The order of the levels of the Cornell potential for bottomonium

In the continuum in three dimensions, H = −0.2∇² + V(r), in GeV and GeV⁻¹, for two quarks of mass 5, with V(r) = −0.6/r + 0.2r. A level's label starts with its number of radial nodes plus one. In what order do the lowest levels come, and how short a proof does each step have?

Bounds are rounded outwards (lower ones down, upper ones up), and each staircase's heights away from the curve that it bounds, sometimes with an extra margin. Gaps between levels come from the printed numbers.

At a fixed energy ε, w = √r times the radial function obeys w″ = Qw in the variable ln r, with Q = (ℓ + ½)² + 5r²(V − ε). By Sturm's theorem its zeros count the sector's levels below ε, and raising Q can only remove zeros. So a staircase above Q can prove that one level is below ε, and a staircase below Q that the next is above. The table lists consecutive levels from a validated integration, with the running number of states, not counting spin. It then gives the uncertified kinetic energy, the gap to the next level, between the middles of their intervals and relative to the lower one's kinetic energy, a separating ε, and the fewest steps found for the two staircases, with at most 60 each and round radii.

level | E between | states | ⟨T⟩ | gap | ε | steps
1s | −0.2694 and −0.2693 | 1 | 0.603 | 97% | 0.1 | 5 + 3
1p | 0.3181 and 0.3182 | 4 | 0.378 | 26% | 0.35 | 22 + 20
2s | 0.4146 and 0.4147 | 5 | 0.441 | 42% | 0.54 | 12 + 6
1d | 0.5979 and 0.5980 | 10 | 0.381 | 29% | 0.65 | 11 + 14
2p | 0.7085 and 0.7086 | 13 | 0.430 | 20% | 0.75 | 26 + 43
3s | 0.7961 and 0.7962 | 14 | 0.484 | 2.6% | – | none found
1f | 0.8086 and 0.8087 | 21 | 0.411 | 26% | 0.86 | 10 + 13
2d | 0.9162 and 0.9163 | 26 | 0.453 | 16% | 0.95 | 27 + 6
1g | 0.9880 and 0.9881 | 35 | 0.448 | – | – | –

Two of these pairs of staircases are written out below. On a step of height ±k², let a be k times its length in ln r. Then y = w′/w becomes k(y + k tanh a)/(k + y tanh a) for +k², and k(y − k tan a)/(k + y tan a) for −k². A finite first step starts w at y = k, and the last step adds a zero if it's entered with y < −k. A wall is an infinitely high step, which starts w at zero or ends the count. Each row gives the radius where a step ends, its height (proved in interval arithmetic), a, the new y and the zeros so far. The proof itself uses unrounded a and y.

For 1d < 0.65, Q = 6.25 − 3r − 3.25r² + r³, and a staircase above Q must give at least one zero:
r | height | a | y | zeros
0.84 | 6.26 | – | 2.502 | 0
1.2 | 2.03 | 0.5082 | 1.739 | 0
1.5 | −0.3 | 0.1222 | 1.203 | 0
1.75 | −2.18 | 0.2276 | 0.7240 | 0
2.05 | −3.59 | 0.2998 | 0.1238 | 0
3 | −4.94 | 0.8463 | −2.246 | 0
3.4 | −2.21 | 0.1861 | −3.530 | 0
3.8 | 2.8 | 0.1861 | −5.267 | 0
4.4 | 15.32 | 0.5738 | −10.70 | 0
5.9 | 80.8 | 2.637 | 10.12 | 1
∞ | wall | – | – | 1

For 2p > 0.65, Q = 2.25 − 3r − 3.25r² + r³, and a staircase below Q must give at most one zero:
r | height | a | y | zeros
0.33 | 0.94 | – | 0.9695 | 0
0.48 | 0.17 | 0.1545 | 0.7591 | 0
0.62 | −0.63 | 0.2031 | 0.4976 | 0
0.75 | −1.41 | 0.2260 | 0.2048 | 0
0.89 | −2.29 | 0.2590 | −0.1893 | 0
1.05 | −3.33 | 0.3017 | −0.7825 | 0
1.25 | −4.63 | 0.3752 | −1.902 | 0
1.5 | −6.19 | 0.4536 | −4.966 | 0
3.2 | −9.96 | 2.391 | −0.8204 | 1
3.5 | −7.87 | 0.2514 | −1.666 | 1
3.9 | −5.19 | 0.2465 | −2.744 | 1
4.3 | 0.43 | 0.06403 | −3.690 | 1
4.9 | 8.76 | 0.3866 | −4.808 | 1
∞ | 27.16 | – | k ≈ 5.212 | 1

For 1f < 0.86, Q = 12.25 − 3r − 4.3r² + r³, and a staircase above Q must give at least one zero:
r | height | a | y | zeros
1.25 | 12.26 | – | 3.501 | 0
1.7 | 3.74 | 0.5946 | 2.306 | 0
2 | −0.36 | 0.09751 | 1.633 | 0
2.3 | −2.94 | 0.2396 | 0.9851 | 0
2.6 | −5.22 | 0.2801 | 0.2917 | 0
3.7 | −7.04 | 0.9361 | −2.882 | 0
4.2 | −2.11 | 0.1841 | −4.999 | 0
4.9 | 11.96 | 0.5331 | −11.23 | 0
6.4 | 79.07 | 2.375 | 10.32 | 1
∞ | wall | – | – | 1

For 2d > 0.86, Q = 6.25 − 3r − 4.3r² + r³, and a staircase below Q must give at most one zero:
r | height | a | y | zeros
0.75 | 2 | – | 1.414 | 0
0.98 | 0.1 | 0.08458 | 1.046 | 0
1.15 | −1.4 | 0.1893 | 0.7008 | 0
1.35 | −3.2 | 0.2868 | 0.1552 | 0
1.55 | −5.1 | 0.3120 | −0.5607 | 0
1.8 | −7.3 | 0.4040 | −1.883 | 0
2.1 | −9.8 | 0.4826 | −5.144 | 0
3.9 | −14.7 | 2.373 | −0.6270 | 1
4.3 | −11.6 | 0.3325 | −1.926 | 1
4.7 | −6.7 | 0.2302 | −3.067 | 1
5.2 | 0.9 | 0.09591 | −4.309 | 1
6 | 14.9 | 0.5524 | −5.394 | 1
∞ | 49.4 | – | k ≈ 7.029 | 1